Mean-field theory and entanglement in the XYZ model on an open chain of three sites

Each site has a spin ½ with Pauli matrices X, Y, Z, and a string is a product of these. Is the lowest energy of a product of single-site states also a lower bound on the lowest eigenvalue E₀?
  (a) H = −X₁X₂ − X₂X₃ + 2Y₁Y₂ + 2Y₂Y₃ + 4Z₁Z₂ + 4Z₂Z₃
  (b) H = X₁X₂ + X₂X₃ + Y₁Y₂ + Y₂Y₃ + 2Z₁Z₂ + 2Z₂Z₃
  (c) H = 4X₁X₂ + 3X₂X₃ + 2Y₁Y₂ + 2Y₂Y₃ + 2Z₁Z₂ + 3Z₂Z₃

Bounds are rounded outwards (lower ones down, upper ones up). Percentages come from the rounded numbers as printed.

(a) Such a product, with Bloch vectors (xᵢ, yᵢ, zᵢ), has the energy E = −x₁x₂ − x₂x₃ + 2y₁y₂ + 2y₂y₃ + 4z₁z₂ + 4z₂z₃. Each vector has length at most 1, so with one Lagrange multiplier for each site,
  L = 4(x₁² + y₁² + z₁²) + 8(x₂² + y₂² + z₂²) + 4(x₃² + y₃² + z₃²) ≤ 16,
and completing the squares gives
  2E + L = 4(z₁ + z₂)² + 4(z₂ + z₃)² + (2y₁ + y₂)² + (y₂ + 2y₃)² + 6y₂² + (1/4)(4x₁ − x₂)² + (1/4)(−x₂ + 4x₃)² + (15/2)x₂².
So every product of single-site states, and every mixture of them, has E ≥ −8.

Now allow entanglement, and take the state (unnormalized, with Z = 1 on ↑):
  |↑↓↓⟩ − 7|↓↑↓⟩ + |↓↓↑⟩ on sites 1, 2 and 3, with ⟨X₁X₂⟩ = ⟨Y₁Y₂⟩ = ⟨X₂X₃⟩ = ⟨Y₂Y₃⟩ = −14/51, ⟨Z₁Z₂⟩ = ⟨Z₂Z₃⟩ = −49/51
This gives ⟨H⟩ = 14/51 + 14/51 + 2·(−14/51) + 2·(−14/51) + 4·(−49/51) + 4·(−49/51) = −140/17 ≤ −8.2352. That is 2.9% deeper than the bound on products. So mean-field theory gives no lower bound, and every ground state is entangled.

On any set of mutually anticommuting strings P, Σ⟨P⟩² ≤ 1, because the operator Σ⟨P⟩P has the mean Σ⟨P⟩² and squares to that same number. These inequalities can be added with weights. The weighted sets
  1 × {X₂X₃, Z₁Z₂}
  1 × {X₁X₂, Z₂Z₃}
  2 × {Y₁Y₂, Z₂Z₃}
  2 × {Y₂Y₃, Z₁Z₂}
add up to ⟨X₁X₂⟩² + ⟨X₂X₃⟩² + 2⟨Y₁Y₂⟩² + 2⟨Y₂Y₃⟩² + 3⟨Z₁Z₂⟩² + 3⟨Z₂Z₃⟩² ≤ 6. By Cauchy–Schwarz, with each squared coupling divided by its coefficient in that sum,
  ⟨H⟩² ≤ 6·(1 + 1 + 4/2 + 4/2 + 16/3 + 16/3) = 100,
so all states have ⟨H⟩ ≥ −10.

Hence −10 ≤ E₀ ≤ −8.2352, a gap of 21% of the trial energy's depth below the spectrum's mean (at 0). Numerically (uncertified) E₀ ≈ −8.2788, so the lower bound has 98% of the slack.

(b) Here E = x₁x₂ + x₂x₃ + y₁y₂ + y₂y₃ + 2z₁z₂ + 2z₂z₃. With
  L = 2(x₁² + y₁² + z₁²) + 4(x₂² + y₂² + z₂²) + 2(x₃² + y₃² + z₃²) ≤ 8,
we have
  2E + L = 2(z₁ + z₂)² + 2(z₂ + z₃)² + (1/2)(2x₁ + x₂)² + (1/2)(x₂ + 2x₃)² + 3x₂² + (1/2)(2y₁ + y₂)² + (1/2)(y₂ + 2y₃)² + 3y₂².
So every product of single-site states has E ≥ −4.

Now allow entanglement, and take the state:
  |↑↓↓⟩ − 3|↓↑↓⟩ + |↓↓↑⟩ on sites 1, 2 and 3, with ⟨X₁X₂⟩ = ⟨Y₁Y₂⟩ = ⟨X₂X₃⟩ = ⟨Y₂Y₃⟩ = −6/11, ⟨Z₁Z₂⟩ = ⟨Z₂Z₃⟩ = −9/11
This gives ⟨H⟩ = −6/11 − 6/11 − 6/11 − 6/11 + 2·(−9/11) + 2·(−9/11) = −60/11 ≤ −5.4545. That is 36% deeper than the bound on products, so the ground state is entangled.

The weighted sets
  1 × {X₂X₃, Z₁Z₂}
  1 × {X₁X₂, Z₂Z₃}
  1 × {Y₁Y₂, Z₂Z₃}
  1 × {Y₂Y₃, Z₁Z₂}
add up to ⟨X₁X₂⟩² + ⟨X₂X₃⟩² + ⟨Y₁Y₂⟩² + ⟨Y₂Y₃⟩² + 2⟨Z₁Z₂⟩² + 2⟨Z₂Z₃⟩² ≤ 4. By Cauchy–Schwarz,
  ⟨H⟩² ≤ 4·(1 + 1 + 1 + 1 + 4/2 + 4/2) = 32,
so all states have ⟨H⟩ ≥ −4√2 ≥ −5.6569.

Hence −5.6569 ≤ E₀ ≤ −5.4545, a gap of 3.7% of the trial energy's depth below the spectrum's mean (at 0). Numerically E₀ ≈ −5.4641, so the lower bound has 95% of the slack.

(c) Here E = 4x₁x₂ + 3x₂x₃ + 2y₁y₂ + 2y₂y₃ + 2z₁z₂ + 3z₂z₃. With
  L = 4(x₁² + y₁² + z₁²) + 7(x₂² + y₂² + z₂²) + 3(x₃² + y₃² + z₃²) ≤ 14,
we have
  2E + L = 4(x₁ + x₂)² + 3(x₂ + x₃)² + 3(z₂ + z₃)² + (2y₁ + y₂)² + (2z₁ + z₂)² + 3z₂² + (2/3)(3y₂ + y₃)² + (7/3)y₃².
So every product of single-site states has E ≥ −7.

Now allow entanglement, and take the state:
  |↑↑↑⟩ − 4|↑↓↓⟩ + 7|↓↑↓⟩ − 4|↓↓↑⟩ on sites 1, 2 and 3, with ⟨X₁X₂⟩ = ⟨X₂X₃⟩ = −32/41, ⟨Y₁Y₂⟩ = ⟨Z₁Z₂⟩ = ⟨Y₂Y₃⟩ = ⟨Z₂Z₃⟩ = −24/41
This gives ⟨H⟩ = 4·(−32/41) + 3·(−32/41) + 2·(−24/41) + 2·(−24/41) + 2·(−24/41) + 3·(−24/41) = −440/41 ≤ −10.7317. That is 53% deeper than the bound on products, so the ground state is entangled.

The weighted sets
  2 × {X₂X₃, Z₁Z₂}
  1 × {X₂X₃, Y₁Y₂}
  2 × {X₁X₂, Z₂Z₃}
  1 × {Y₁Y₂, Z₂Z₃}
  2 × {X₁X₂, Y₂Y₃}
add up to 4⟨X₁X₂⟩² + 3⟨X₂X₃⟩² + 2⟨Y₁Y₂⟩² + 2⟨Y₂Y₃⟩² + 2⟨Z₁Z₂⟩² + 3⟨Z₂Z₃⟩² ≤ 8. By Cauchy–Schwarz,
  ⟨H⟩² ≤ 8·(16/4 + 9/3 + 4/2 + 4/2 + 4/2 + 9/3) = 128,
so all states have ⟨H⟩ ≥ −8√2 ≥ −11.3138.

Hence −11.3138 ≤ E₀ ≤ −10.7317, a gap of 5.4% of the trial energy's depth below the spectrum's mean (at 0). Numerically E₀ ≈ −10.7709, so the lower bound has 93% of the slack.